Bounds on ground-state correlations in the ionic t–V model on the chain at n = 1/3

Spinless fermions move on an infinite one-dimensional lattice with sites A and B in each cell. Each cell's bonds, with the far end's cell offset in brackets, are A–B, B–A(1). Each site has two bonds.

  H = Σ_bonds [−t T_ij + V n_i n_j] + Σ_sites ε n_i,

with T_ij = c†_i c_j + h.c. and n_i = c†_i c_i. Here t = 1 and V = 2; ε = 0.5 on A; ε = −0.5 on B. There are n = 1/3 fermions per site, or 2/3 per cell, and e is the ground-state energy per site. What can be proved about ⟨n(B0)⟩ and ⟨n(A0) n(B0)⟩ and about other local means, in any ground state averaged over the translations and point symmetries of H? Sites are named by position, so B1 is site B of cell 1.

Bounds and proved ranges are rounded outwards (lower ends down, upper ends up). Percentages and ratios come from the printed numbers.

The state's expectation values (moments) have the given density, and obey four more kinds of constraint. Minimizing and maximizing a mean over all symmetric moments that do so is a semidefinite program, whose dual certifies the range.

Positivity: ⟨O†O⟩ ≥ 0 for every O on one bond, and for all linear combinations of the following. Operators are taken from windows: those of radius 0 to 15, counted in bonds, around the sites A0 B0 A1 B1 A2 B2 A3 B3 hold 8, 10, 12, 14, …, 36 and 38 sites. The largest supplies c_i. That of radius 6 supplies n_i; c†_i c_j; c_i c_j; ñ_i c_j. Here a pair i, j is a bond; ñ_i = n_i − ½. Adjoints are included. Positivity is also imposed for all O on the sites A0 B0 A1 B1 A2 B2. These involve 695 moments and give e ≥ −0.53941.

Energy: a ground state lies below every trial state. Uncorrelated sites, filled at random so as to minimize just the on-site terms, have energy −1/6. A Hartree–Fock state in a tripled cell (densities that differ by up to 0.23 on equivalent sites) gives e ≤ −0.51698. Matrix-product states of bond dimension 16, 40 and 100 give e ≤ −0.53285, −0.53292 and −0.53293. So the moments' energy is held below −0.53293.

Stationarity: ⟨[H, O]⟩ = 0 for every number-conserving O. A search among O of low degree gave 20 independent equations with no new moments, raising the bound to −0.53900. An example follows.
O = c†_i c_j − h.c., with i = B1, j = A1, gives after merging equivalent terms
  −2⟨n(A1)⟩ + 2⟨n(B1)⟩ − ⟨T(A1,B1)⟩ − ⟨T(A1,A2)⟩ + ⟨T(B0,B1)⟩ + 2⟨n(A1) T(B1,A2)⟩ − 2⟨n(B0) T(A1,B1)⟩ = 0.
From the best trial state's unrounded means these terms are about −0.436, 0.897, −0.505, −0.183, 0.337, 0.089 and −0.199, which cancel to three decimals. Without stationarity, the moments found at the lowest and highest ⟨n(B0)⟩ make it −0.25 and 0.27.

Stability: the state is a ground state of H − μN for some chemical potential μ, so ⟨O†[H − μN, O]⟩ ≥ 0. This is imposed for linear combinations of one-site operators from the window of radius 6. Since μ is unknown, they have to conserve N. For Hermitian O it is the sum rule ⟨[O, [H, O]]⟩ ≥ 0:
  O = n(B0) gives 2⟨T(A0,B0)⟩ ≥ 0.

The table has the proved ranges as constraints are added, and then as some are weakened again.
constraints | ⟨n(B0)⟩ | ⟨n(A0) n(B0)⟩ | seconds
single bonds and energy | 0.1918 to 0.6002 | 0.0000 to 0.0380 | <0.1
positivity and energy | 0.3944 to 0.4940 | 0.0058 to 0.0210 | 4
+ stationarity | 0.4365 to 0.4549 | 0.0122 to 0.0164 | 4
+ stability | 0.4365 to 0.4549 | 0.0122 to 0.0164 | 3
all four, with the mean-field ceiling −0.51698 | 0.4199 to 0.4717 | 0.0110 to 0.0224 | 3
no energy ceiling | 0.1327 to 0.5978 | 0.0000 to 0.3334 | 3
no energy ceiling and no stability | 0.1327 to 0.5978 | 0.0000 to 0.3334 | 3
For ⟨n(B0)⟩, stationarity narrows the range by 82%. With no ceiling it is 25 times as wide. For ⟨n(A0) n(B0)⟩, stationarity narrows the range by 72%. With no ceiling it is 79 times as wide.

With all constraints, the proved ranges are these, beside uncertified values.
mean | bonds apart | proved range | best trial state | mean field
⟨n(B0)⟩ | 0 | 0.4365 to 0.4549 | 0.4487 | 0.4581
⟨n(A0)⟩ | 0 | 0.211 to 0.231 | 0.218 | 0.209
⟨T(A0,B0)⟩ | 1 | 0.499 to 0.512 | 0.505 | 0.506
⟨T(A0,A1)⟩ | 2 | 0.168 to 0.194 | 0.183 | 0.184
⟨T(B0,B1)⟩ | 2 | 0.313 to 0.354 | 0.337 | 0.344
⟨T(A0,B1)⟩ | 3 | −0.016 to 0.027 | 0.013 | 0.011
⟨T(A0,A2)⟩ | 4 | −0.087 to −0.042 | −0.059 | −0.055
⟨T(B0,B2)⟩ | 4 | −0.228 to −0.129 | −0.186 | −0.186
⟨n(A0) n(B0)⟩ | 1 | 0.0122 to 0.0164 | 0.0148 | 0.0258
⟨n(B0) n(B1)⟩ | 2 | 0.150 to 0.189 | 0.176 | 0.171
⟨n(A0) n(A1)⟩ | 2 | 0.034 to 0.051 | 0.042 | 0.034
⟨n(A0) n(B1)⟩ | 3 | 0.102 to 0.122 | 0.109 | 0.100
⟨n(A0) n(A2)⟩ | 4 | 0.031 to 0.056 | 0.044 | 0.041
⟨n(B0) n(B2)⟩ | 4 | 0.140 to 0.220 | 0.183 | 0.194

The ranges prove, for instance, ⟨n(B0)⟩ > ⟨n(A0)⟩, ⟨T(B0,B1)⟩ > ⟨T(A0,A1)⟩, ⟨n(B0) n(B1)⟩ > ⟨n(A0) n(A1)⟩ and ⟨n(B0) n(B2)⟩ > ⟨n(A0) n(A2)⟩. They exclude the mean-field value of ⟨n(B0)⟩, ⟨n(A0)⟩, ⟨n(A0) n(B0)⟩ and ⟨n(A0) n(B1)⟩. The energy itself is known to 1.7% of the 0.36626 gained over the uncorrelated sites: −0.53900 ≤ e ≤ −0.53293.